Seven quantum particles joined as a network of 16 bonds: bounds from springs

Seven distinguishable particles of mass 1, except that number 7 has mass 10, move in the three-dimensional continuum at zero total momentum. They are bonded along 12, 15, 16, 17, 25, 26, 27, 34, 35, 36, 37, 45, 46, 47, 57, 67, and H = Σpᵢ²/2mᵢ + Σ_bonds v(r), with ħ = 1. Bound the ground-state energy E for v = ln r and v = r^(3/2).

Bounds are rounded outwards (lower ones down, upper ones up), and the constants in their formulas in the safe direction. Percentages come from the printed numbers.

If the kinetic energy is at least Σap², with each p conjugate to its bond, then E is at least the sum of the lowest levels e(a) of ap² + v. The naive split divides each particle's 1/2m equally among its bonds. Any springs kr²/2 on the bonds give a split that wastes nothing: if their ground state has ⟨r²⟩ = (3/2)D on a bond, then a = kD²/2 and p = Σₗ⟨rₗ·r⟩pₗ/⟨r²⟩ (optimized Hall–Post). In the tables D, a and e are rounded down in turn, and sums count each bond of a row. For k = 1 the normal modes' z = ω² solve (5z − 8)(z − 3)(z − 5)³(z − 7) = 0, and are 1.60, 3, 5, 5, 5, 7, so Σω = ΣD ≈ 12.35.
bonds | naive a | D | a
12, 34 | 1/8 + 1/8 = 1/4 | 0.894427 | 0.399999
15, 16, 25, 26, 35, 36, 45, 46 | 1/8 + 1/10 = 9/40 | 0.875024 | 0.382833
17, 27, 37, 47 | 1/8 + 1/120 = 2/15 | 0.610259 | 0.186208
57, 67 | 1/10 + 1/120 = 13/120 | 0.560413 | 0.157031

For v = ln r, scaling gives e(a) ≥ 1.04433 + (ln a)/2. The best springs obey k ∝ 1/D, solved by iteration (0.06 s) and rounded.
bond | naive e | e at k = 1 | tuned k | D | a | e
12 (×2) | 0.3511 | 0.5861 | 0.58 | 1.1060 | 0.3547 | 0.5260
15 (×8) | 0.2985 | 0.5642 | 0.6 | 1.0706 | 0.3438 | 0.5104
17 (×4) | 0.0368 | 0.2038 | 0.91 | 0.7068 | 0.2273 | 0.3035
57 (×2) | −0.0670 | 0.1186 | 1 | 0.6409 | 0.2053 | 0.2526
Summing over bonds gives E ≥ 3.1034 (naive), 6.7382 (k = 1) and 6.8544 (tuned k). Parabolas α + 1.08 kr²/2 that touch v lie above it, so envelope theory gives Σα + (3/2)Σω ≤ −5.8390 + 15.4157 × √1.08, and E ≤ 10.1815. A Gaussian with variances sD has ⟨H⟩ ≤ 3.8540/s + 8 ln s + 5.0724, so E ≤ 7.2298 at s = 0.482. Write it as exp(−ρ²/4s). Any function of this hyperradius ρ sees at most −0.85645∇² + 16 ln ρ − 17.597 in 18 dimensions, the operator that reproduces those terms, so E ≤ 7.1570.
Thus 6.8544 ≤ E ≤ 7.1570. Relative to ⟨T⟩ = 8, the three splits fall short by 51%, 5.2% and 3.8%, and the envelope misses by 38%. Tuning the springs closes 28% of the gap left at k = 1.

For v = r^(3/2), scaling gives e(a) ≥ 2.70809 a^(3/7). The best springs obey k ∝ 1/D^(1/4), solved by iteration (0.05 s) and rounded.
bond | naive e | e at k = 1 | tuned k | D | a | e
12 (×2) | 1.494 | 1.82859 | 0.89 | 0.938646 | 0.392070 | 1.81296
15 (×8) | 1.428 | 1.79453 | 0.89 | 0.917311 | 0.374449 | 1.77758
17 (×4) | 1.141 | 1.31766 | 0.98 | 0.630794 | 0.194971 | 1.34389
57 (×2) | 1.044 | 1.22485 | 1 | 0.578243 | 0.167182 | 1.25818
Summing over bonds gives E ≥ 21.064 (naive), 25.73376 (k = 1) and 25.73848 (tuned k). Parabolas α + 1.65 kr²/2 that touch v lie above it, so envelope theory gives Σα + (3/2)Σω ≤ 3.839 + 17.747 × √1.65, and E ≤ 26.636. A Gaussian with variances sD has ⟨H⟩ ≤ 4.43672/s + 29.1624 s^(3/4), so E ≤ 25.760 at s = 0.402. Functions of its hyperradius see at most −0.985938∇² + 3.37171 ρ^(3/2) in 18 dimensions, so E ≤ 25.755.
Thus 25.73848 ≤ E ≤ 25.755. Relative to the best upper bound, the three splits fall short by 18%, 0.082% and 0.064%, and the envelope misses by 3.4%. Tuning the springs closes 22% of the gap left at k = 1.